Ground-state bootstrap of a soft mode with three components

On the whole of ℝ³, with ħ = 1, H = ½(p_x² + p_y² + p_z²) + V and
  V = 0.25(x² + y² + z²) + (x² + y² + z²)² + 0.1(x² + y² + z²)³ + 2x − 2x².
Bound the ground energy E₀ on both sides.

Bounds, including derived ones, are rounded outwards (lower ones down, upper ones up). Widths, growth factors and percentages come from the printed numbers, and keep two significant digits.

Expanded, V = 0.1x⁶ + 0.3x⁴y² + 0.3x⁴z² + 0.3x²y⁴ + 0.6x²y²z² + 0.3x²z⁴ + 0.1y⁶ + 0.3y⁴z² + 0.3y²z⁴ + 0.1z⁶ + x⁴ + 2x²y² + 2x²z² + y⁴ + 2y²z² + z⁴ − 1.75x² + 0.25y² + 0.25z² + 2x. The ground state is invariant under z → −z, y → −y and (y, z) → (z, y). The partial derivatives of V are
  V_x = 0.6x⁵ + 1.2x³y² + 1.2x³z² + 0.6xy⁴ + 1.2xy²z² + 0.6xz⁴ + 4x³ + 4xy² + 4xz² − 3.5x + 2
  V_y = 0.6x⁴y + 1.2x²y³ + 1.2x²yz² + 0.6y⁵ + 1.2y³z² + 0.6yz⁴ + 4x²y + 4y³ + 4yz² + 0.5y
  V_z = 0.6x⁴z + 1.2x²y²z + 1.2x²z³ + 0.6y⁴z + 1.2y²z³ + 0.6z⁵ + 4x²z + 4y²z + 4z³ + 0.5z
Stationarity, ⟨[H, O]⟩ = 0, gives
  O = xp_x: ⟨p_x²⟩ = 0.6⟨x⁶⟩ + 1.2⟨x⁴y²⟩ + 1.2⟨x⁴z²⟩ + 0.6⟨x²y⁴⟩ + 1.2⟨x²y²z²⟩ + 0.6⟨x²z⁴⟩ + 4⟨x⁴⟩ + 4⟨x²y²⟩ + 4⟨x²z²⟩ − 3.5⟨x²⟩ + 2⟨x⟩
  O = yp_y: ⟨p_y²⟩ = 0.6⟨x⁴y²⟩ + 1.2⟨x²y⁴⟩ + 1.2⟨x²y²z²⟩ + 0.6⟨y⁶⟩ + 1.2⟨y⁴z²⟩ + 0.6⟨y²z⁴⟩ + 4⟨x²y²⟩ + 4⟨y⁴⟩ + 4⟨y²z²⟩ + 0.5⟨y²⟩
  O = p_x: 0.6⟨x⁵⟩ + 1.2⟨x³y²⟩ + 1.2⟨x³z²⟩ + 0.6⟨xy⁴⟩ + 1.2⟨xy²z²⟩ + 0.6⟨xz⁴⟩ + 4⟨x³⟩ + 4⟨xy²⟩ + 4⟨xz²⟩ − 3.5⟨x⟩ + 2 = 0
So E₀ = ⟨ε⟩, with ε = 0.4x⁶ + 1.2x⁴y² + 1.2x⁴z² + 1.2x²y⁴ + 2.4x²y²z² + 1.2x²z⁴ + 0.4y⁶ + 1.2y⁴z² + 1.2y²z⁴ + 0.4z⁶ + 3x⁴ + 6x²y² + 6x²z² + 3y⁴ + 6y²z² + 3z⁴ − 3.5x² + 0.5y² + 0.5z² + 3x.

Every state has ⟨O†O⟩ ≥ 0, and the ground state also has ⟨O†[H, O]⟩ ≥ 0, as O cannot lower its energy. For O = ∂_x + W, with a polynomial W, these are ⟨P⟩ ≥ 0 and ⟨N⟩ ≥ 0, where
  P = xV_x + W² − W_x, N = ½V_xx − 2WV_x + 0.5|∇W|², and likewise in the other variables.

From below:
  O = ∂_x + 1.45 + 0.985x − 0.728x² − 0.48y² − 0.48z² + 0.327x³ + 0.121xy² + 0.121xz²: P₁ = 0.706929x⁶ + 1.279134x⁴y² + 1.279134x⁴z² + 0.614641x²y⁴ + 1.229282x²y²z² + 0.614641x²z⁴ − 0.476112x⁵ − 0.490096x³y² − 0.490096x³z² − 0.11616xy⁴ − 0.23232xy²z² − 0.11616xz⁴ + 5.174174x⁴ + 4.93725x²y² + 4.93725x²z² + 0.2304y⁴ + 0.4608y²z² + 0.2304z⁴ − 0.48586x³ − 0.5947xy² − 0.5947xz² − 5.621975x² − 1.513y² − 1.513z² + 6.3125x + 1.1175
  O = ∂_y + 1.96y + 0.111xy + 0.662x²y + 0.444y³ + 0.445yz²: P₂ = 1.038244x⁴y² + 1.787856x²y⁴ + 1.78918x²y²z² + 0.797136y⁶ + 1.59516y⁴z² + 0.798025y²z⁴ + 0.146964x³y² + 0.098568xy⁴ + 0.09879xy²z² + 6.607361x²y² + 5.74048y⁴ + 5.7444y²z² + 0.43512xy² − 0.662x² + 3.0096y² − 0.445z² − 0.111x − 1.96
  O = ∂_z + 1.96z + 0.111xz + 0.662x²z + 0.445y²z + 0.444z³: P₃ = 1.038244x⁴z² + 1.78918x²y²z² + 1.787856x²z⁴ + 0.798025y⁴z² + 1.59516y²z⁴ + 0.797136z⁶ + 0.146964x³z² + 0.09879xy²z² + 0.098568xz⁴ + 6.607361x²z² + 5.7444y²z² + 5.74048z⁴ + 0.43512xz² − 0.662x² − 0.445y² + 3.0096z² − 0.111x − 1.96
  ε − 0.499P₁ − 0.499P₂ − 0.499P₃ + 0.001V_x = 0.047242429x⁶ + 0.043628378x⁴y² + 0.043628378x⁴z² + 0.001153997x²y⁴ + 0.000986642x²y²z² + 0.001153997x²z⁴ + 0.002229136y⁶ + 0.005800685y⁴z² + 0.005800685y²z⁴ + 0.002229136z⁶ + 0.238179888x⁵ + 0.172422868x³y² + 0.172422868x³z² + 0.009378408xy⁴ + 0.01853526xy²z² + 0.009378408xz⁴ + 0.418087174x⁴ + 0.239239111x²y² + 0.239239111x²z² + 0.02053088y⁴ + 0.0371496y²z² + 0.02053088z⁴ + 0.24644414x³ + 0.08363042xy² + 0.08363042xz² − 0.033958475x² − 0.0247484y² − 0.0247484z² − 0.0426595x + 1.4004475
This is 1.387 plus a sum of squares, whose exact Gram blocks have sizes 6, 4 and 5.
Hence E₀ ≥ 1.387.

Give weight 1 to x, y and z and weight 3 to each momentum. Both conditions, for all O up to a total weight, and stationarity, for products of two such O, form a semidefinite program in the moments. Its least and greatest ⟨H⟩ bound E₀, and its duals are checked exactly. The width between the bounds is relative to the zero-point energy, E₀ − min V ≈ 4.09.

constraints | free moments | lower | upper | width | seconds
⟨V⟩ with position moments only | 19 | −2.6828 | none | — | 0.03
weight 3, without ⟨O†[H, O]⟩ ≥ 0 | 18 | 1.393 | none | — | 0.05
weight 3 (23 operators) | 24 | 1.393 | 2.18 | 0.19 | 0.09
weight 4 (47 operators) | 52 | 1.41153 | 1.4152 | 9.0×10⁻⁴ | 0.3
weight 5 (86 operators) | 94 | 1.411736 | 1.41195 | 5.2×10⁻⁵ | 1
weight 6 (150 operators) | 150 | 1.41180670 | 1.41180719 | 1.2×10⁻⁷ | 7

Trial states give E₀ ≤ 1.451 (Hartree product) and E₀ ≤ 1.41180676 (24 oscillator states a variable). The bootstrap's upper bound passes the first at weight 4.

With constraints left out at weight 4, each bound's distance from the opposite end of the best interval, [1.41180670, 1.41180676], grows by the factor in brackets:

restriction | lower | upper
momenta appear in no product | 1.4046 (×26) | 1.96 (×160)
no O above weight 3 mixes three variables | 1.41138 (×1.5) | 1.4161 (×1.3)
⟨O†O⟩ only without momenta | −0.47 (×6800) | 2.01 (×180)
⟨O†[H, O]⟩ ≥ 0 only to weight 3, stationarity kept | 1.4079 (×14) | 1.4171 (×1.6)
no O of weight 4 acts on x | 1.397 (×54) | 2.06 (×190)

The same constraints bound other means. The further columns are uncertified.

mean of | certified at weight 4 | a loose optimum at weight 3, without ⟨O†[H, O]⟩ ≥ 0 | Hartree product state
x | [−0.6355, −0.6311] | −0.61 | −0.63
x² | [0.6105, 0.6142] | 0.60 | 0.60
y² | [0.19183, 0.19264] | 0.20 | 0.19
x²y² | [0.10507, 0.10603] | 0.096 | 0.11
y²z² | [0.0346, 0.0363] | 0.034 | 0.035
x⁴ | [0.7098, 0.7164] | 0.67 | 0.69
p_x² | [1.307, 1.319] | 1.25 | 1.32

The variance of x is at least 0.206, so the dipole sum rule makes its polarizability at least 4 × 0.206² ≥ 0.169. A Gaussian with variances 0.18, 0.19 and 0.19, centred at (−0.64, 0, 0), gives E₀ ≤ 1.523, above the best upper bound by 2.7% of the zero-point energy. The harmonic approximation min V + ½Σω, with min V ≈ −2.683 and ω ≈ 2.42, 2.42, 3.77, gives 1.622, which is provably too high.